Stretching zero-point energy of 3-methylthiophene

Consider the 6 bonds to hydrogen of 3-methylthiophene (SMILES Cc1ccsc1), leaving out all other motion: 1 and 2 are C–H (1.103 Å, a = 1.95 Å⁻¹); 3 is C–H (1.100 Å, a = 1.93 Å⁻¹); 4 is C–H (1.090 Å, a = 1.9 Å⁻¹); 5 is C–H (1.089 Å, a = 1.9 Å⁻¹); 6 is C–H (1.092 Å, a = 1.91 Å⁻¹). With Δrᵢ a bond's extension and aᵢ its Morse parameter, let xᵢ = aᵢΔrᵢ ∈ ℝ, pᵢ = −i∂/∂xᵢ and yᵢ = 1 − exp(−xᵢ). Wilson's kinetic matrix and B3LYP/def2-SVP force constants, rounded and without couplings under 0.4%, give symmetric matrices g and f. In cm⁻¹, H = p·gp + y·fy, with

p·gp = 68.9(p₁² + p₂²) + 67.5p₃² + 65.5(p₄² + p₅²) + 66.1p₆² − 3.1p₁p₂ − 3.2(p₁p₃ + p₂p₃),
y·fy = 34500(y₁² + y₂²) + 36100y₃² + 40200y₄² + 40300y₅² + 38900y₆² + 500y₁y₂ + 320(y₁y₃ + y₂y₃).

Bound its lowest eigenvalue E. All claims are about this model, not about experiment.

Bounds, including any figure marked "at least", are rounded outwards (lower ones down, upper ones up); within lower bounds, ε and d·η/2 are rounded up, and the bonds' energies down. The percentages below come from the printed numbers.

Uncoupled, each bond would be a Morse oscillator with energy √(gᵢᵢfᵢᵢ) − gᵢᵢ/4, in all 2·1524.5435 + 1544.1343 + 1606.3080 + 1608.3250 + 1586.9992 = 9394.8535. Since |2gᵢⱼpᵢpⱼ| ≤ ε(gᵢᵢpᵢ² + gⱼⱼpⱼ²) for ε = |gᵢⱼ|/√(gᵢᵢgⱼⱼ), and likewise for f, paying for the cross terms leaves the shares (0.953, 0.953, 0.952, 1, 1, 1) of the gᵢᵢ and (0.987, 0.987, 0.99, 1, 1, 1) of the fᵢᵢ. So E ≥ 2·1478.87 + 1499.38 + 1606.3 + 1608.32 + 1586.99 = 9258.73, and with one quantum in bond 1 the next level is at least 12117.97.

Completing a square with any vector field F(x) gives p·gp ≥ div F − F·g⁻¹F. Take F = N(y − η) for a matrix N with diagonal d, so that div F = Σdᵢ(1 − yᵢ), and put η = f⁻¹d/2. What remains is a quadratic form, and

E ≥ tr N − d·η/2 whenever f − Nᵀg⁻¹N ⪰ 0.

For N = diag(1514.6, 1514.6, 1530.9, 1622.6, 1624.6, 1603.5) that matrix has the pivots 1170, 939, 13.0, 4.11, 4.96, 1.18, and E ≥ 9410.8 − 98.22. The choice N = √(gf) makes the matrix vanish. Its trace is half the sum of the harmonic frequencies 3037.9, 3106.7, 3142.5, 3207.0, 3245.4, 3249.4, which before their rounding is at least 9494.4957. It has d = (1541.44, 1541.44, 1560.70, 1622.68, 1624.70, 1603.52) and η = (0.0221, 0.0221, 0.0214, 0.0202, 0.0202, 0.0206), whose unrounded values give d·η/2 ≤ 100.0264.

From above, take the product of exp(−bᵢ(1 − mᵢ)xᵢ + bᵢyᵢ), with b = (22.38, 22.38, 23.13, 24.77, 24.8, 24.26) and means ⟨y⟩ = m = (0.0221, 0.0221, 0.0214, 0.0202, 0.0202, 0.0206). Its energy is 4647.737 (kinetic) + 4647.535 (variances) + 100.134 (m·fm). Ritz's method multiplies it by polynomials in y. Each distance below is to the best opposite bound, 9394.476492 or 9394.476494, relative to the anharmonic correction 100.0264.

method | bound | distance | time
N diagonal | ≥ 9312.58 | 82% | 30 ms
N on bonds that meet (12 entries) | ≥ 9394.4693 | 0.0072% | 30 ms
N full (36 entries) | ≥ 9394.4693 | 0.0072% | 9 ms
degree 0 (1 function) | ≤ 9395.41 | 0.93% | 40 ms
degree 2 (28 functions) | ≤ 9394.491 | 0.015% | 40 ms
degree 4 (210 functions) | ≤ 9394.476517 | 2.5×10⁻⁵% | 60 ms
degree 6 (924 functions) | ≤ 9394.476494 | 2.0×10⁻⁶% | 70 ms

Temple's inequality, with the variance 0.001543 at degree 6 and the next level's bound 12117.97, gives E ≥ 9394.476492. That beats the full N. So 9394.476492 ≤ E ≤ 9394.476494 for 3-methylthiophene, and the uncoupled value is too high by at least 0.37.

Forcing some entries of N to zero, and maximizing its trace again, shows what the 5 kinds of pair with the largest |NᵢⱼNⱼᵢ| are worth; the loss is the fall in the lower bound. Couplings are relative to the geometric mean of the diagonal, and the correlation of the y's is the Ritz state's.

pairs | bonds | in g | in f | correlation | loss
(1,3) (2,3) | C–H, C–H | −0.023 | 0.005 | −0.014 | 41
(1,2) | C–H, C–H | −0.022 | 0.007 | −0.015 | 23
(1,4) (2,4) | C–H, C–H | 0 | 0 | 0.000 | <0.3
(1,5) (2,5) | C–H, C–H | 0 | 0 | 0.000 | <0.3
(1,6) (2,6) | C–H, C–H | 0 | 0 | 0.000 | <0.3

For other masses, recalculate the full N, and the Ritz value at degree 6 with b and m adapted to the new g. A deuteron on bond 1 makes g₁₁ = 37.12 and 8991.9295 ≤ E ≤ 8991.9377. A deuteron on bond 3 makes g₃₃ = 36.37 and 8986.7343 ≤ E ≤ 8986.7426. A deuteron on bond 4 makes g₄₄ = 35.33 and 8971.0780 ≤ E ≤ 8971.0852. A deuteron on bond 5 makes g₅₅ = 35.33 and 8970.5424 ≤ E ≤ 8970.5496. A deuteron on bond 6 makes g₆₆ = 35.61 and 8975.5251 ≤ E ≤ 8975.5323. In this model deuterium therefore prefers bond 5 (C–H), by at least 0.52 cm⁻¹.

Gaps and ratios use the printed bounds unless stated. Intermediate decimals and uncertified values are each rounded from full precision. The final lower bound is from Temple's inequality.